Lehmann's and Ritz's bounds from two functions for a Hulthén potential with exponential terms

(a) A particle in three dimensions has H = −∇² + V with V = −6/(e^r − 1) − 4e^(−2r) (ħ²/2m = 1). E₀ < E₁ < … are its levels among s states. Enclose E₀ and E₁ with 2 × 2 matrices.
(b) As in (a), with V = −6/(e^r − 1) − 10e^(−2r).

Bounds, including those on roots, are rounded outwards (lower ones down, upper ones up). Percentage gaps come from the rounded numbers as printed.

(a) On u = rψ, with u(0) = 0, H acts as −u″ + Vu. Put z = 1 − e^(−r) ∈ (0, 1), so that z′ = 1 − z and V = −6/z + 2 + 8z − 4z².

Let E₂ mean the edge of the continuum if there is no third level. The Hulthén potential V₀ = −9/z has levels eₙ = −(9 + (n + 1)²)²/(2n + 2)² while (n + 1)² < 9, and a continuum from −9. Since
  z(V − V₀ − 9) = 3 − 7z + 8z² − 4z³ = (1 − z)[4(z − 1/2)² + 2] ≥ 0
min–max gives E₂ ≥ −9 + 9 = 0.

Put K = H, and take χ₁ = φ = z e^(−r/2) and χ₂ = zφ. Then Kχ₁ = (−4/z − 1/4 + 8z − 4z²)φ and Kχ₂ = (−2/z + 2 − 17z/4 + 8z² − 4z³)φ. Averaging over the normalized φ², ⟨zⁿ⁺¹⟩/⟨zⁿ⟩ = (n + 3)/(n + 4), so ⟨1/z²⟩ = 3, ⟨1/z⟩ = 3/2, ⟨z⟩ = 3/4, ⟨z²⟩ = 3/5, ⟨z³⟩ = 1/2, ⟨z⁴⟩ = 3/7, ⟨z⁵⟩ = 3/8 and ⟨z⁶⟩ = 1/3. Then
  A₁₁ = (χ₁, Kχ₁) = ⟨−4/z − 1/4 + 8z − 4z²⟩ = −6 − 1/4 + 6 − 12/5 = −53/20
  A₁₂ = (χ₁, Kχ₂) = ⟨−2/z + 2 − 17z/4 + 8z² − 4z³⟩ = −3 + 2 − 51/16 + 24/5 − 2 = −111/80
  A₂₂ = (χ₂, Kχ₂) = ⟨−2 + 2z − 17z²/4 + 8z³ − 4z⁴⟩ = −2 + 3/2 − 51/20 + 4 − 12/7 = −107/140
  B₁₁ = (Kχ₁, Kχ₁) = ⟨16/z² + 2/z − 1023/16 + 28z + 66z² − 64z³ + 16z⁴⟩ = 48 + 3 − 1023/16 + 21 + 198/5 − 32 + 48/7 = 12611/560
  B₁₂ = (Kχ₁, Kχ₂) = ⟨8/z² − 15/(2z) + 1/2 − 111z/16 − 28z² + 82z³ − 64z⁴ + 16z⁵⟩ = 24 − 45/4 + 1/2 − 333/64 − 84/5 + 41 − 192/7 + 6 = 24233/2240
  B₂₂ = (Kχ₂, Kχ₂) = ⟨4/z² − 8/z + 21 − 49z + 1057z²/16 − 84z³ + 98z⁴ − 64z⁵ + 16z⁶⟩ = 12 − 12 + 21 − 147/4 + 3171/80 − 42 + 42 − 24 + 16/3 = 1253/240
and the overlaps are S = [[1, 3/4], [3/4, 3/5]]. A is negative definite, with determinant 4489/44800.

Write E = −s. Ritz's det(A + sS) = 0 is 1680s² − 12232s + 4489 = 0, with roots of at least 6.893 and 0.387. Lehmann's det(B + sA) = 0 is 1508304s² − 15442024s + 8062429 = 0, with roots of at most 9.687 and 0.552. The latter is Ritz's method for 1/K on the vectors Kχ, and gives lower bounds on E₀ and E₁, since K has no third negative level.

So −9.687 ≤ E₀ ≤ −6.893 and −0.552 ≤ E₁ ≤ −0.387, gaps of 37% and 2.2% of the numerical spacing. The uncertified numerical values are −7.9652 and −0.4202.

(b) Put z = 1 − e^(−r) ∈ (0, 1), so that z′ = 1 − z and V = −6/z − 4 + 20z − 10z².

The Hulthén potential V₀ = −9/z has levels eₙ = −(9 + (n + 1)²)²/(2n + 2)² while (n + 1)² < 9, and a continuum from −9. Since
  z(V − V₀ − 9) = 3 − 13z + 20z² − 10z³ = (1 − z)[10(z − 1/2)² + 1/2] ≥ 0
min–max gives E₂ ≥ −9 + 9 = 0.

Put K = H, and take χ₁ = φ = z e^(−r) and χ₂ = zφ. Then Kχ₁ = (−3/z − 8 + 20z − 10z²)φ and Kχ₂ = (−2/z + 4 − 13z + 20z² − 10z³)φ. Averaging over the normalized φ², ⟨zⁿ⁺¹⟩/⟨zⁿ⟩ = (n + 3)/(n + 5), so ⟨1/z²⟩ = 6, ⟨1/z⟩ = 2, ⟨z⟩ = 3/5, ⟨z²⟩ = 2/5, ⟨z³⟩ = 2/7, ⟨z⁴⟩ = 3/14, ⟨z⁵⟩ = 1/6 and ⟨z⁶⟩ = 2/15. Then
  A₁₁ = (χ₁, Kχ₁) = ⟨−3/z − 8 + 20z − 10z²⟩ = −6 − 8 + 12 − 4 = −6
  A₁₂ = (χ₁, Kχ₂) = ⟨−2/z + 4 − 13z + 20z² − 10z³⟩ = −4 + 4 − 39/5 + 8 − 20/7 = −93/35
  A₂₂ = (χ₂, Kχ₂) = ⟨−2 + 4z − 13z² + 20z³ − 10z⁴⟩ = −2 + 12/5 − 26/5 + 40/7 − 15/7 = −43/35
  B₁₁ = (Kχ₁, Kχ₁) = ⟨9/z² + 48/z − 56 − 260z + 560z² − 400z³ + 100z⁴⟩ = 54 + 96 − 56 − 156 + 224 − 800/7 + 150/7 = 484/7
  B₁₂ = (Kχ₁, Kχ₂) = ⟨6/z² + 4/z − 33 + 144z − 430z² + 610z³ − 400z⁴ + 100z⁵⟩ = 36 + 8 − 33 + 432/5 − 172 + 1220/7 − 600/7 + 50/3 = 3217/105
  B₂₂ = (Kχ₂, Kχ₂) = ⟨4/z² − 16/z + 68 − 184z + 369z² − 600z³ + 660z⁴ − 400z⁵ + 100z⁶⟩ = 24 − 32 + 68 − 552/5 + 738/5 − 1200/7 + 990/7 − 200/3 + 40/3 = 208/15
and the overlaps are S = [[1, 3/5], [3/5, 2/5]]. A is negative definite, with determinant 381/1225.

Write E = −s. Ritz's det(A + sS) = 0 is 49s² − 539s + 381 = 0, with roots of at least 10.24 and 0.75. Lehmann's det(B + sA) = 0 is 3429s² − 58734s + 221471 = 0, with roots of at most 11.53 and 5.61.

So −11.53 ≤ E₀ ≤ −10.24 and −5.61 ≤ E₁ ≤ −0.75, gaps of 13% and 49% of the numerical spacing. The uncertified numerical values are −10.692 and −0.789.